Barta's bound for the XY model on an 11-site fragment of the body-centred cubic lattice

For 11 spins 1/2, H = Σ (SᵢˣSⱼˣ + SᵢʸSⱼʸ) over 16 bonds: 1–3, 1–4, 1–5, 2–4, 2–5, 3–6, 3–7, 4–7, 5–7, 6–8, 6–9, 7–8, 7–9, 7–10, 8–11, 9–11. Bound the lowest energy E with total Sᶻ = 1/2, and the step from E to the lowest energy with Sᶻ = 3/2.

Bounds are rounded outwards (lower ones down, upper ones up) unless marked “about”, and the stars' minima are rounded down. Errors and the step's range come from the printed bounds.

Rotating the sublattice {1,2,6,7,11} by π about z (Marshall) makes every exchange element −1/2, so E ≥ min Hψ/ψ for any ψ > 0 on the 462 configurations with 5 spins down. If a counts antiparallel bonds, ψ = 1 has Hψ/ψ = −0.5a. As a is at most 16 and averages 16×2×5×6/(11×10) = 96/11, −8 ≤ E ≤ −4.363.

Take ψ = tᵃ with t = 1.11. Exchanging an antiparallel bond's spins adds −½t^(the change in a) to the diagonal energy. The worst configuration at each a:
a | configurations | down spins of the worst | Hψ/ψ
16 | 1 | {1,2,6,7,11} | −½(4t⁻³ + 6t⁻⁴ + t⁻⁵ + 5t⁻⁷) ≥ −4.940
15 | 1 | {3,4,5,8,9} | −½(4t⁻³ + 6t⁻⁴ + 5t⁻⁵) ≥ −4.923
13 | 13 | {1,2,7,8,9} | −½(2 + 4t⁻¹ + t⁻² + 4t⁻³ + 2t⁻⁴) ≥ −5.329
12 | 18 | {1,2,8,9,10} | −½(t + 1 + 4t⁻¹ + 4t⁻² + 2t⁻³) ≥ −5.212
11 | 29 | {2,3,7,8,9} | −½(t² + 3t + 4t⁻¹ + 3t⁻²) ≥ −5.301
10 | 64 | {4,5,7,8,9} | −½(t⁵ + t³ + 4 + 4t⁻¹) ≥ −5.329
9 | 111 | {2,3,4,7,8} | −½(t³ + t² + 4t + 3) ≥ −5.020
8 | 129 | {3,4,7,8,10} | −½(2t⁵ + 2t + 4) ≥ −4.796
7 | 64 | {1,2,4,8,11} | −½(t⁵ + 2t³ + 2t² + t + 1) ≥ −4.498
6 | 22 | {1,2,3,4,6} | −½(2t⁵ + 3t² + t) ≥ −4.089
5 | 6 | {1,2,4,5,11} | −½(2t⁵ + t⁴ + 2t) ≥ −3.555
4 | 4 | {1,2,4,5,10} | −½(t⁴ + 2t³ + t) ≥ −2.682
So E ≥ −5.329. Raising t worsens the row a = 10, and lowering it a = 13. Numerically, those values of a hold 19% and 8.3% of the true state's weight.

For comparison, a star of d bonds with Sᶻ = m has its lowest level at −Δ/4 − ½√((d+1)²/4 + (Δ² − 1)m²) if |m| ≤ (d − 1)/2, where Δ = 0 is the zz coupling. Its polarized states, at Δd/4, lie higher. H is the sum of the stars of 2, 3 and 6 bonds around {1,2,6,7,11}, with the minima −½√(1.5² − 1×0.5²), −4/4 and −½√(3.5² − 1×0.5²), so E ≥ −2×0.708 − 2×1 − 1.733 = −5.149.

The eigenvector certifies −4.67793 ≤ E ≤ −4.67792. Barta's and Rayleigh's bounds, each optimized, with parameters counted after symmetry and errors relative to that upper end:
  tᵃ (1 parameter): −5.329 (14%) and −4.586 (2.0%)
  a factor per bond and site (11 parameters): −4.940 (5.6%) and −4.629 (1.0%)
  + pairs at distance 2 (19 parameters): −4.786 (2.3%) and −4.6759 (0.043%)
  + all pairs (21 parameters): −4.773 (2.0%) and −4.6762 (0.037%)
Rayleigh's best t is about 1.145, and at its unrounded value Barta's bound is about −5.5.

With 4 spins down, such functions give [−4.467, −4.3858]. So by them alone the step lies between −4.467 + 4.6762 = 0.2092 and −4.3858 + 4.773 = 0.3872. That sector's eigenvector certifies [−4.38720, −4.38719], and the two eigenvectors narrow the difference to [0.29072, 0.29074].